Density-matrix conditions for a hexagonal prism in the Hubbard model

The 12 sites have one orbital each, and the 18 bonds are 1–2–3–4–5–6, 7–8–9–10–11–12, 1–6, 1–7, 2–8, 3–9, 4–10, 5–11, 6–12 and 7–12. The Hamiltonian is H = −t Σ hᵢⱼ + U Σ nᵢ↑nᵢ↓, where hᵢⱼ = Σσ (c†ᵢσ cⱼσ + h.c.) hops along a bond. Here t = 1 and U = 8, so energies are in units of t.

We bound E₀, the lowest energy of this finite lattice model with 11 electrons and any spin, by minimizing ⟨H⟩ under conditions that every two-electron density matrix obeys. The dual solutions are verified in interval arithmetic.

Bounds are rounded outwards (lower ones down, upper ones up, after a tiny safety margin that can shift even round values). Gaps, gains and their percentages come from the printed numbers.

The one-electron levels are ±3, ±2 (twice), ±1 and 0 (four times), so 11 free electrons leave an open shell, with three in the four orbitals at 0. The best determinant found gives E₀ ≤ −5.296 and a Lanczos vector of spin 1/2 over 731,808 determinants gives E₀ ≤ −6.688, a correlation energy of 1.392.

Averaged over spin rotations and the 24 permutations of the sites that preserve H, the one- and two-electron density matrices have 304 distinct entries, which fix ⟨H⟩ and are tied by ⟨Σnᵢ⟩ = 11 and ⟨c†c(Σnᵢ − 11)⟩ = 0. Condition D asks for ⟨A†A⟩ ≥ 0 for every combination A of products cc, which gives blocks of 78 singlet and 66 triplet pairs. Alone, it lets all 55 electron pairs take the ground state of two electrons with the one-body terms divided by 10. That energy is at least −0.5640 for a singlet and −0.5001 for a triplet, so E₀ ≥ 55×(−0.5640) = −31.0200. This puts 9.75 electrons in one orbital.

Q does the same for c†c†, and G for c†c less a constant, with 144 charge and 144 spin operators. T1 and T2 ask for ⟨A†A + AA†⟩ ≥ 0 with A made of ccc or of c†cc, in which three-electron terms cancel. Here their terms lie on at most two sites or on one of the 36 connected triples. Symmetry splits the blocks further.

conditions | largest block | seconds | E₀ ≥ | gap/correlation energy
DQ | 16 | 0.2 | −12.244 | 399%
DG | 20 | 0.6 | −9.219 | 182%
DQG | 20 | 0.6 | −9.007 | 167%
DQG + T1 | 27 | 0.9 | −8.517 | 131%
DQG + T2 terms within a bond | 20 | 0.8 | −8.985 | 165%
DQG + T2 terms on any two sites | 56 | 1.1 | −8.572 | 135%
DQG + T1 + T2 | 83 | 4.7 | −8.070 | 99%
DQG at Sᶻ = ½, without the spin average | 40 | 8.0 | −8.925 | 161%

The optima found violate the missing conditions by these lowest eigenvalues, for A with a unit vector of coefficients over distinct products of spin orbitals.

optimum | Q (singlet, triplet) | G (charge, spin) | T1 (spin ½, 3/2) | T2 (spin ½, 3/2)
D | −4.1, −4.1 | −8.4, −44 | −3.3, −2.1 | −15, −14
DQ | imposed | −0.90, −0.81 | −0.11, −0.054 | −0.89, −0.76
DG | −0.094, −0.023 | imposed | −0.067, −0.031 | −0.096, −0.045
DQG | imposed | imposed | −0.055, −0.019 | −0.078, −0.050
DQG + T1 | imposed | imposed | imposed | −0.054, −0.046

A most violated T2 operator at the DQG optimum has 0.2%, 63.0% and 36.8% of its weight on one, two and three sites. Of the 0.937 that T1 and T2 gain together, T1 alone brings 52% and T2 within bonds 2%. Taking one block out of DQG lowers its unrounded bound by 0.947 for D's singlets, 0.497 for G's spin block, 0.207 for Q's singlets, 0.112 for G's charge block and 0.009 for D's triplets, and by under 0.001 for Q's triplets. Some of the uncertified optimal moments compare with the symmetry-averaged trial state's as follows.

moment | DQ | DQG | all five | trial state
⟨n₁↑n₁↓⟩ | 0.011 | 0.023 | 0.034 | 0.037
⟨h₁₂⟩ | 0.841 | 0.654 | 0.677 | 0.637
⟨h₁₇⟩ | 0.534 | 0.553 | 0.539 | 0.436
⟨S₁·S₂⟩ | −0.651 | −0.266 | −0.274 | −0.282
⟨S₁·S₇⟩ | −0.280 | −0.210 | −0.189 | −0.162
natural occupation 5 | 0.790 | 0.862 | 0.779 | 0.918
natural occupation 6 | 0.790 | 0.862 | 0.779 | 0.918
natural occupation 7 | 0.712 | 0.785 | 0.760 | 0.753

As the electron number N varies, the first three rungs give these lower bounds.

N | best determinant | trial spin | E₀ ≤ | DQ | DG | DQG | last gap/correlation energy
7 | −8.786 | 1/2 | −11.147 | −13.854 | −12.147 | −12.068 | 39%
8 | −8.203 | 0 | −10.827 | −14.344 | −12.163 | −12.026 | 46%
9 | −7.392 | 1/2 | −9.588 | −14.149 | −11.759 | −11.555 | 90%
10 | −6.292 | 0 | −8.209 | −13.459 | −10.849 | −10.574 | 123%
11 | −5.296 | 1/2 | −6.688 | −12.244 | −9.219 | −9.007 | 167%
12 | −4.282 | 0 | −5.160 | −9.756 | −6.337 | −6.262 | 126%
13 | 2.704 | 1/2 | 1.312 | −4.244 | −2.026 | −1.007 | 167%